A quantum dot of 14 unit cubes in three layers

Layer 1:
· · · A
· B · ·
C D · ·

Layer 2:
E F G H
· I J ·
K L · ·

Layer 3:
· · · ·
· M N ·
· · · ·

Layers are stacked along z, with x to the right and y up the page. Bound the lowest eigenvalue λ of the continuum −∇² in the union of A to N, with ψ = 0 on its surface. Which shared faces matter most to the lower bound?

Bounds are rounded outwards (lower ones down, upper ones up). Gaps and losses come from the printed bounds.

Enlarging the dot lowers λ, so the enclosing 4×3×3 box gives λ ≥ π²(1/16 + 1/9 + 1/9) ≥ 2.810. The ball of the same volume 14, with a radius just under 1.4952, lies lower too (Faber–Krahn), so λ ≥ π²/1.4952² ≥ 4.414. Along a wall-to-wall chord of length ℓ, the kinetic energy is at least π²/ℓ² per unit probability. Summed over the axis-parallel chords through a point, 1/ℓ² is 1/9 + 1/9 + 1/4 = 17/36 in I; 1/9 + 1/4 + 1/4 = 11/18 in L; 1/4 + 1/4 + 1/4 = 3/4 in D and J; 1/16 + 1/9 + 1 = 169/144 in F; 1/16 + 1/4 + 1 = 21/16 in G and H; 1/9 + 1/4 + 1 = 49/36 in B and M; and no less in A, C, E, K and N. So λ ≥ 17π²/36 ≥ 4.660.

A plane section, which costs at least its own lowest level (certified separately), can replace two of the chords. Each cube then pays for its section and for the chord normal to it.

normal | sections and their lower bounds | a cheapest cube | λ ≥
x | BDFILM 4.31; GJN 9.58; AH, CK 12.33; E 19.73 | F: 4.31 + π²/16 | 4.92
y | BIJMN 4.69; CDKL 4.93; AEFGH 9.31 | I: 4.69 + π²/9 | 5.78
z | EFGHIJKL 4.28; BCD 9.58; MN 12.33; A 19.73 | I: 4.28 + π²/9 | 5.37

The inscribed 1×2×2 box BDIL gives λ ≤ 3π²/2 ≤ 14.81. A better trial state mixes the normalized ground states of four boxes, each extended by zero: u₁ on BDIL (1×2×2, level 14.81), u₂ on CDKL (2×1×2, level 14.81), u₃ on FGIJ (2×2×1, level 14.81) and u₄ on IJMN (2×1×2, level 14.81). Where they overlap, (∫uᵢuⱼ, ∫∇uᵢ·∇uⱼ) is (0.360, 2.67) for u₁u₂ and u₃u₄; (0.114, 0.283) for u₁u₃ and u₁u₄. These are rounded to the safe side, and ψ = 10u₁ + 6u₂ + 9u₃ + 9u₄ has ∫ψ² ≥ 440.56 and ∫|∇ψ|² ≤ 5268.2, so λ ≤ 11.96.

Hersch's method gives each shared face its own number p, and adds p∫ψ² over that face to the energy on one side and −p∫ψ² on the other, which changes nothing in total. Each cube then separates into intervals with these Robin coefficients at their ends (∞ at walls), and λ is at least the lowest cube's level. The table gives each interval's two coefficients and its ground state, with rounded constants and coordinates measured within the cube, and adds up the exact levels, each rounded down.

cube | x ends: ground state | y | z | level ≥
A | (∞, ∞): sin(πx) | (∞, ∞): sin(πy) | (∞, −3.2): sinh(3.19z) | 9.86 + 9.86 − 10.18 = 9.54
B | (∞, ∞): sin(πx) | (−0.3, ∞): sin(1.35(1−y)) | (∞, −1.7): sinh(1.55z) | 9.86 + 1.82 − 2.42 = 9.26
C | (∞, −1.7): sinh(1.55x) | (∞, ∞): sin(πy) | (∞, −0.3): sin(1.35z) | −2.42 + 9.86 + 1.82 = 9.26
D | (1.7, ∞): sin(2.22(1−x)) | (∞, 0.3): sin(1.74y) | (∞, −0.6): sin(1.05z) | 4.94 + 3.03 + 1.10 = 9.07
E | (∞, −3.2): sinh(3.19x) | (∞, ∞): sin(πy) | (∞, ∞): sin(πz) | −10.18 + 9.86 + 9.86 = 9.54
F | (3.2, 0.2): sin(1.33x + 0.39) | (−1.7, ∞): sinh(1.55(1−y)) | (∞, ∞): sin(πz) | 1.76 − 2.42 + 9.86 = 9.20
G | (−0.2, 2.6): sin(1.01(1−x) + 0.37) | (−1.5, ∞): sinh(1.29(1−y)) | (∞, ∞): sin(πz) | 1.01 − 1.66 + 9.86 = 9.21
H | (−2.6, ∞): sinh(2.57(1−x)) | (∞, ∞): sin(πy) | (3.2, ∞): sin(2.48(1−z)) | −6.61 + 9.86 + 6.15 = 9.40
I | (∞, 1.2): sin(2.09x) | (0.8, 1.7): cos(1.40y − 0.52) | (1.7, 1.9): cos(1.65z − 0.80) | 4.37 + 1.96 + 2.73 = 9.06
J | (−1.2, ∞): sinh(0.790(1−x)) | (∞, 1.5): sin(2.17y) | (∞, 1.8): sin(2.25z) | −0.63 + 4.72 + 5.04 = 9.13
K | (∞, −2): sinh(1.92x) | (∞, ∞): sin(πy) | (0.3, ∞): sin(1.74(1−z)) | −3.67 + 9.86 + 3.03 = 9.22
L | (2, ∞): sin(2.29(1−x)) | (∞, −0.8): sin(0.759y) | (0.6, ∞): sin(1.88(1−z)) | 5.23 + 0.57 + 3.53 = 9.33
M | (∞, 0.2): sin(1.69x) | (∞, ∞): sin(πy) | (−1.9, ∞): sinh(1.80(1−z)) | 2.85 + 9.86 − 3.24 = 9.47
N | (−0.2, ∞): sin(1.43(1−x)) | (∞, ∞): sin(πy) | (−1.8, ∞): sinh(1.68(1−z)) | 2.05 + 9.86 − 2.82 = 9.09

Hence λ ≥ 9.06, set by I, which beats the planes' 5.78. Subdividing tightens this. Each row below uses the optimal p on its grid for the lower bound, and Rayleigh–Ritz with piecewise triquadratic functions for the upper one. Graded parts grow as 1:3:5 from both ends.

parts per side | numbers p | functions | lower | upper | gap/upper | time
1 | 17 | 35 | 9.17 | 10.96 | 16% | 7 ms
2 equal | 236 | 543 | 9.69 | 10.75 | 9.9% | 30 ms
4 equal | 2288 | 5663 | 10.14 | 10.64 | 4.7% | 0.3 s
4 graded | 2288 | 5663 | 10.26 | 10.61 | 3.3% | 0.3 s
6 graded | 8172 | 20735 | 10.41 | 10.59 | 1.7% | 2.2 s

The undivided cubes give 9.173 with optimal p. Here one face at a time is held at p = 0, a plain Neumann cut, and the others are re-optimized.

face | size of its best p | λ ≥ | loss
I–J | 1.20 | 8.367 | 0.806
I–M | 1.99 | 8.475 | 0.698
B–I | 1.72 | 8.518 | 0.655
F–I | 1.69 | 8.629 | 0.544
J–N | 1.76 | 8.767 | 0.406
K–L | 2.02 | 8.775 | 0.398
G–J | 1.54 | 8.805 | 0.368
I–L | 0.86 | 8.817 | 0.356
C–D | 1.72 | 8.961 | 0.212
E–F | 3.26 | 9.083 | 0.090
D–L | 0.58 | 9.104 | 0.069
G–H | 2.65 | 9.109 | 0.064
B–D | 0.30 | 9.160 | 0.013
A–H | 3.26 | 9.164 | 0.009

No other face costs more than the last row. The largest p, 3.26 at A–H (tied with one other), isn't the most needed: its two cubes hold <0.1% of the best trial state, and those of I–J hold 56%.